Deep tunnelling of CD₃ in methyl glyoxylate

The CD₃ group of methyl glyoxylate (SMILES COC(=O)C=O), with the dihedrals O(terminal)–C–C–O near 180° and O–C–O–C near 0°, turns about its C–O bond. In cm⁻¹, on 2π-periodic functions,

H = −2.84 d²/dφ² + V, V = 412(1 − cos 3φ)/2 + 14(1 − cos 6φ)/2.

V was fitted to MP2/def2-TZVP energies along a relaxed scan, and F = 2.84 comes from the reduced moment of inertia; the rounded numbers define H.

The ground state, of energy E₀, has period 2π/3. The lowest level whose state gains a phase exp(2πi/3) over that angle lies higher by δ. Bound δ without subtracting two energies. All claims are about this model, not about experiment.

Bounds on E₀, δ and the integrals M and R are rounded outwards (lower ones down, upper ones up), but the tabulated q± and ψ± to the nearest. Ratios, percentages and bounds on δ come from the printed numbers.

Put θ = 3φ, let ψ be the ground state, and write M = ∫ψ² dθ and R = ∫ψ⁻² dθ over one period. Write the other state as fψ, with f(θ + 2π) = exp(2πi/3)f(θ). Then δ = min 25.56∫ψ²|f′|²/∫ψ²|f|². Over any period f changes by √3|f|, so by Cauchy–Schwarz 3|f|² ≤ R∫ψ²|f′|², and δ ≥ 76.68/(MR). Since 4·14 < 412, V rises all the way from θ = 0 to π, and ψ falls. Now try f = 1 + (exp(2πi/3) − 1)t, with t(θ) = R⁻¹∫₀^θ ψ⁻². It has |f|² = 1 − 3t(1 − t), and ψ²t ≤ θ/R up to π, so ∫ψ²|f|² ≥ M − 3π²/R and δ ≤ 76.68/(MR − 3π²).

A rough E₀ is enough. With c = cos θ, exp(2c) has local energy 117.76 − 154.88c + 88.24c² ≥ 49.7, which is Barta's lower bound. The state cos^8(θ/2) has ⟨c⟩ = 8/9 and energy 25.56·8²/60 + 412/18 + 14·17/(9·10) ≈ 27.26 + 22.89 + 2.64. So 49.7 ≤ E₀ ≤ 52.8.

Start at the barrier top with ψ = 1, ψ′ = 0, and follow ψ″ = qψ, q = (V − E₀)/25.56, into the well. By Sturm's comparison a larger q makes ψ larger. On 8 steps of 22.5°, use q₊ = (max V − 49.7)/25.56 or q₋ = (min V − 52.8)/25.56, with values of ψ± at each step's end:

θ | V | q₋ | q₊ | ψ₋ | ψ₊
180° to 157.5° | 412.0 to 398.4 | 13.52 | 14.17 | 2.24 | 2.31
157.5° to 135° | 398.4 to 358.7 | 11.97 | 13.64 | 8.50 | 9.46
135° to 112.5° | 358.7 to 296.8 | 9.545 | 12.09 | 30.1 | 38.1
112.5° to 90° | 296.8 to 220.0 | 6.541 | 9.667 | 90.0 | 136
90° to 67.5° | 220.0 to 139.1 | 3.377 | 6.663 | 216 | 411
67.5° to 45° | 139.1 to 67.3 | 0.5687 | 3.498 | 397 | 993
45° to 22.5° | 67.3 to 17.7 | −1.372 | 0.6900 | 545 | 1850
22.5° to 0° | 17.7 to 0.0 | −2.066 | −1.251 | held | 2580

The first entries are cosh(3.677π/8) and cosh(3.765π/8). ψ₋ is held constant from the step on which it would turn down, since the true ψ keeps rising. Integrating exactly, M ≤ 2∫ψ₊² ≤ 6070000 and R ≤ 2∫ψ₋⁻² ≤ 0.547, which already proves δ ≥ 2.30×10⁻⁵ cm⁻¹. The table refines the steps, and its starred rows use 52.484 ≤ E₀ ≤ 52.485, from 11 plane waves and a Schur complement.

steps | M | R | δ | upper/lower | time
8 | [510000, 6070000] | [0.531, 0.547] | [2.30×10⁻⁵, 0.000284] | 12 | <1 ms
20 | [1100000, 3190000] | [0.5326, 0.5382] | [4.46×10⁻⁵, 0.000131] | 2.9 | 2 ms
100 | [1620000, 2230000] | [0.5333, 0.5363] | [6.41×10⁻⁵, 8.88×10⁻⁵] | 1.39 | 8 ms
500 | [1750000, 2070000] | [0.5335, 0.5361] | [6.90×10⁻⁵, 8.22×10⁻⁵] | 1.19 | 30 ms
2500 | [1770000, 2040000] | [0.5336, 0.5360] | [7.01×10⁻⁵, 8.12×10⁻⁵] | 1.16 | 200 ms
2500* | [1802000, 1816000] | [0.535708, 0.535733] | [7.881×10⁻⁵, 7.944×10⁻⁵] | 1.0080 | 200 ms
20000* | [1808200, 1810100] | [0.5357183, 0.5357221] | [7.9075×10⁻⁵, 7.9162×10⁻⁵] | 1.0011 | 1.3 s

At 2500 steps the rough E₀ accounts for 95% of ln(upper/lower). In the end E₀ is known to 0.001 cm⁻¹ and δ to 8.7×10⁻⁸, or 0.11% of itself; subtraction would need both levels to 10 digits (uncertified, it gives 7.9116×10⁻⁵). Half a tunnelling period of the CD₃ group in methyl glyoxylate is about 2.1×10⁻⁷ s. Mathieu's deep-well formula 153.36·√(2/π)·s^(3/4)·exp(−4√s), with s = 412/25.56 ≈ 16.1189 and the term 14(1 − cos 6φ)/2 ignored, gives 0.000104, or 1.32 times the lower bound.

Gaps and ratios use the printed bounds unless stated. Intermediate decimals and uncertified values are each rounded from full precision. The final bounds are the row with 20000 steps, and the worked staircase is the first row.